Bounds on Be₂Li⁹⁺ (isosceles triangle with apex angle 120°, R = 0.8 bohr) carried over from other molecules

Two electrons move in the continuum around fixed nuclei: Be(1) and Be(2) are each a distance R from Li, at an angle of 120°, where R = 0.8. In atomic units Ĥ = h₁ + h₂ + 1/r₁₂, with h = −∇²/2 − 4/r_Be(1) − 3/r_Li − 4/r_Be(2). Energies omit the nuclear repulsion, 2·12/0.8 + 16/1.3856 ≈ 41.547. The point group is C2v, with Be(1) at (0, 0.69, −0.11), Li at (0, 0, 0.29) and Be(2) at (0, −0.69, −0.11). How well do certified results for other charges and sizes bound the energy E of its lowest singlet and triplet, with no new integral?

Bounds are rounded outwards (lower ones down, upper ones up), with L/κ and its weighted sum rounded down and the cost of missing charge up. Percentages come from the printed numbers.

Let another molecule have the certified lower bound L, and fit on some of these centres when enlarged κ times. Scaling gives κT − ΣZ/r + 1/r₁₂ ≥ L/κ with its charges Z, where T is the kinetic energy. Averaging over equivalent placings shares those charges out. From a library of solved molecules of comparable charge and size, a linear program picks some, with weights w that use no more repulsion than Ĥ has (Σw ≤ 1), and leave a share t = 1 − Σwκ ≥ 0 of T. If charges totalling z are missing once w is rounded down, they and tT are bounded like a hydrogenic atom, which costs z²/t for singlets and 5z²/(8t) for triplets. Then E is at least Σ wL/κ less that cost. Each row names a molecule, its charges and the centres that it is put on, and κ is the first two centres' distance here over that in the molecule (rounded up if irrational).

singlets of diatomics | L | κ | Z at Be(1) | Z at Li | L/κ | w
Be₂⁶⁺ (4, 4) on Be(1), Li | −23.854 | 0.8/1 = 0.8 | 2 | 4 | −29.818 | 0.276
C₂¹⁰⁺ (6, 6) on Be(1), Li | −50.861 | 0.8/0.8 = 1 | 3 | 6 | −50.861 | 0.315
C₂¹⁰⁺ (6, 6) on Be(1), Be(2) | −44.857 | 1.385641/1.25 ≈ 1.10852 | 6 | 0 | −40.466 | 0.39
F₂¹⁶⁺ (9, 9) on Be(1), Be(2) | −102.462 | 1.385641/0.8 ≈ 1.73206 | 9 | 0 | −59.157 | 0.017
weighted sum |  | 0.99756782 | 3.99 | 2.994 | −41.0384 | 0.998

With z = 2·0.01 + 0.006 and t = 0.00243218, E ≥ −41.0384 − 0.2780 = −41.3164.

singlets of up to three centres | L | κ | Z at Be(1) | Z at Li | L/κ | w
Li₂He⁶⁺ (3, 2, 3) on Be(1), Li, Be(2) | −13.736 | 0.8/1.5 = 8/15 | 3 | 2 | −25.755 | 3/14
Li₂He⁶⁺ (3, 2, 3) on Be(1), Li, Be(2) | −16.755 | 0.8/1 = 0.8 | 3 | 2 | −20.944 | 5/14
Be₂H⁷⁺ (4, 1, 4) on Be(1), Li, Be(2) | −23.898 | 0.8/0.8 = 1 | 4 | 1 | −23.898 | 1/7
C₃¹⁶⁺ (6, 6, 6) on Be(1), Li, Be(2) | −84.373 | 0.8/0.5 = 1.6 | 6 | 6 | −52.734 | 2/7
weighted sum |  | 1 | 4 | 3 | −31.4798 | 1

No charge is missing, so E ≥ −31.4798. From above, the library's best singlet trial function for this shape, that of Li₂He⁶⁺ (3, 2, 3) on Be(1), Li, Be(2), with κ = 0.8, has T ≤ 7.195, 1/r₁₂ ≤ 0.968 and Σ1/r ≥ 3.171 at Be(1)/Be(2) and 2.944 at Li, so E ≤ 7.195/0.8² + (0.968 − 8·3.171 − 3·2.944)/0.8 ≤ −30.297.

triplets of diatomics | L | κ | Z at Be(1) | Z at Li | L/κ | w
BeLi⁵⁺ (4, 3) on Li, Be(1) | −17.246 | 0.8/1.25 = 0.64 | 1.5 | 4 | −26.947 | 0.595
O₂¹⁴⁺ (8, 8) on Be(1), Li | −88.981 | 0.8/0.6 = 4/3 | 4 | 8 | −66.736 | 0.077
O₂¹⁴⁺ (8, 8) on Be(1), Be(2) | −79.057 | 1.385641/1 ≈ 1.38565 | 8 | 0 | −57.055 | 0.146
F₂¹⁶⁺ (9, 9) on Be(1), Be(2) | −102.357 | 1.385641/0.8 ≈ 1.73206 | 9 | 0 | −59.096 | 0.18
weighted sum |  | 29926271/30000000 | 3.9885 | 2.996 | −40.1395 | 0.998

With z = 2·0.0115 + 0.004 and t = 73729/30000000, E ≥ −40.1395 − 0.1854 = −40.3249.

triplets of up to three centres | L | κ | Z at Be(1) | Z at Li | L/κ | w
Be₂H⁷⁺ (4, 1, 4) on Be(1), Li, Be(2) | −23.663 | 0.8/0.8 = 1 | 4 | 1 | −23.663 | 1/3
Be₃¹⁰⁺ (4, 4, 4) on Be(1), Li, Be(2) | −33.378 | 0.8/0.8 = 1 | 4 | 4 | −33.378 | 2/3
weighted sum |  | 1 | 4 | 3 | −30.1397 | 1

No charge is missing, so E ≥ −30.1397. From above, the library's best triplet trial function for this shape, that of Li₂He⁶⁺ (3, 2, 3) on Be(1), Li, Be(2), with κ = 0.8, has T ≤ 8.907, 1/r₁₂ ≤ 0.692 and Σ1/r ≥ 3.478 at Be(1)/Be(2) and 2.506 at Li, so E ≤ 8.907/0.8² + (0.692 − 8·3.478 − 3·2.506)/0.8 ≤ −29.395.

Solving this system directly shows the losses. In brackets is each bound's distance from the direct upper bound, relative to the ionization energy (the ion's ground energy, from a separate trial function, less this level's upper bound: −15.961 + 30.426 = 14.465 for ¹A₁, −15.961 + 29.494 = 13.533 for ³B₂):

spin | direct enclosure | direct, without electron repulsion | carried lower bounds | carried upper bound
singlet | [−30.426745, −30.426606] | −31.960 (11%) | −41.3164 (75%), −31.4798 (7.3%) | −30.297 (0.90%)
triplet | [−29.4945807, −29.4945394] | −30.469 (7.2%) | −40.3249 (80%), −30.1397 (4.8%) | −29.395 (0.74%)

The carried bounds alone put the triplet at least 0.1573 above the singlet.